Bounds on the spin states of a tetrahedral d⁴ complex

The cluster has eight orbitals and 10 electrons, with model parameters in eV:
- ion A: orbitals xz, yz, xy, z² and x²−y² at ε = −11.4, with xz, yz and xy raised by 2; U = 6, J = 0.8
- ligand L: orbitals xz, yz and xy at ε = 0; no interaction
Each atom has Σ εᵢnᵢ + U Σ nᵢ↑nᵢ↓, plus Kanamori's (U − 5J/2)nᵢnⱼ − 2J Sᵢ·Sⱼ + J(c†ᵢ↑c†ᵢ↓cⱼ↓cⱼ↑ + h.c.) for each pair of its orbitals. The hopping −t Σσ (c†ᵢσ cⱼσ + h.c.) has t = 1.5 for A(xz)–L(xz), A(yz)–L(yz) and A(xy)–L(xy). Ligand orbitals are named after the d orbitals whose symmetry they share.

E(S) is this finite model's lowest energy with total spin S, measured from −20 eV, the rounded minimum without hopping. Which spin is lowest, and how much of the Hilbert space does a proof need?

Bounds are rounded outwards (lower ones down, upper ones up, after a tiny safety margin that can shift even round values). Differences and percentages come from the printed numbers.

Write n(s) for an atom with n electrons and spin s. The atomic multiplets used below are
- A: 4(2) at −20; 4(1) at −18.253 and −14.8; 4(0) at −18.192; 5(5/2) at −15; 5(3/2) at −12.354, −11 and −9.4; 5(1/2) at −11.446, −9.954 and −7.961; 6(1) at −1.053; 6(2) at −0.8; 6(0) at 0.547
- L: 0 for any filling

Sort the states of spin S into classes by the multiplet on each atom. If a state's parts have lengths xₖ, then ⟨H⟩ ≥ Σ fₖxₖ² − 2Σ τₖₗxₖxₗ, where fₖ is class k's atomic energy and τₖₗ, for l < k, is the norm of the hopping between two classes. So this comparison matrix's lowest eigenvalue bounds E(S) from below. H also conserves the parity of the electron count in each of {A(xz), L(xz)}, {A(yz), L(yz)}, {A(xy), L(xy)}, A(z²) and A(x²−y²), so each parity sector can have its own matrix, and E(S) is at least the least of their bounds. Numerically a lowest state lies in (even, even, even, even, even) for S = 0, (odd, even, even, odd, even) for S = 1 and (even, odd, odd, odd, odd) for S = 2. There the matrix has 34 classes for S = 0, 29 classes for S = 1 and 12 classes for S = 2, of which the table lists the main ones.

class | A L | f | τ to earlier rows, S = 0 | τ to earlier rows, S = 1 | τ to earlier rows, S = 2 | x² at the bound, S = 2 | true weight
1 | 4(2) 6(0) | 0 | no such state | no such state | – | 0.857 | 0.865
2 | 4(1) 6(0) | 1.747 | no such state | – | no such state | – | –
3 | 4(0) 6(0) | 1.808 | – | no such state | no such state | – | –
4 | 5(5/2) 5(1/2) | 5 | no such state | no such state | 1.64 to 1 | 0.077 | 0.075
5 | 4(1) 6(0) | 5.2 | no such state | – | no such state | – | –
6 | 5(3/2) 5(1/2) | 7.646 | no such state | 2.42 to 2, 0.328 to 5 | no such state | – | –
7 | 5(1/2) 5(1/2) | 8.554 | 3.62 to 3 | no such state | no such state | – | –
8 | 5(3/2) 5(1/2) | 9 | no such state | no such state | 2.01 to 1 | 0.042 | 0.040
9 | 5(1/2) 5(1/2) | 10.046 | no such state | 2.09 to 2, 0.366 to 5 | no such state | – | –
10 | 5(3/2) 5(1/2) | 10.6 | no such state | no such state | 1.50 to 1 | 0.018 | 0.016
11 | 5(1/2) 5(1/2) | 12.039 | no such state | 0.886 to 2 | no such state | – | –
12 | 6(1) 4(1) | 18.947 | 3.60 to 7 | no such state | no such state | – | –
13 | 6(2) 4(0) | 19.2 | no such state | no such state | 2.32 to 4, 1.50 to 8, 1.30 to 10 | 0.003 | 0.002
14 | 6(0) 4(0) | 20.547 | 2.68 to 7 | no such state | no such state | – | –
the rest | … | … | … | … | … | 0.003 | 0.002

With their entries unrounded, the whole matrices' lowest eigenvalues are at least 0.015, 0.194 and −1.155. Next, keep all states below a cut in f. Alone they give an upper bound. Keeping their coupling to the rest, whose own block is replaced by floors from its comparison matrix, gives a lower bound. For S = 2 the cuts keep 3, 5, 8, 50 and 80 of 420 states. The last row is a verified diagonalization, and the others took 18 s in all.

method | E(0) | E(1) | E(2)
classes by charge alone | ≥ −0.030 | ≥ 0.024 | ≥ −1.549
classes by multiplet | ≥ 0.015 | ≥ 0.151 | ≥ −1.169
classes by multiplet and parity | ≥ 0.015 | ≥ 0.194 | ≥ −1.155
cut at 1 eV | ≥ 0.015 | ≥ 0.194 | [−1.155, 0.001]
cut at 3 eV | [0.015, 1.809] | [0.194, 1.747] | [−1.155, 0.001]
cut at 6 eV | [0.015, 1.809] | [0.194, 1.747] | [−1.155, −0.491]
cut at 10 eV | [0.015, 0.235] | [0.194, 0.882] | [−1.155, −0.870]
cut at 16 eV | [0.015, 0.234] | [0.244, 0.413] | [−1.134, −1.043]
all states | [0.0279, 0.0280] | [0.2712, 0.2713] | [−1.1192, −1.1191]

For S = 2 the multiplet bound in the sector shown misses the last row's upper end by 0.0359 eV, or 3.2% of |E(2)|, which measures the gain from hopping. Making the true state's couplings between classes all negative changes nothing, so the slack comes from its parts not attaining the norms and floors. The ground state is a quintet, as the same diagonalization puts the spins not shown at or above 4.68 eV, and the singlet is 1147.0 to 1147.2 meV higher. Given its upper bound, the rows down to classes by charge alone already exclude the other spins shown.

With every hopping scaled, the bound by multiplet and parity and a Lanczos vector give these brackets.

factor | E(0) | E(1) | E(2) | width/|E(2)|
0.25 | [1.68777, 1.68783] | [1.64705, 1.64743] | [−0.07493, −0.07475] | 0.24%
0.5 | [1.33431, 1.33516] | [1.3505, 1.3562] | [−0.2973, −0.2945] | 0.95%
1.5 | [−1.968, −1.899] | [−1.650, −1.338] | [−2.496, −2.355] | 6.0%
2 | [−4.504, −4.273] | [−4.092, −3.328] | [−4.236, −3.897] | 8.7%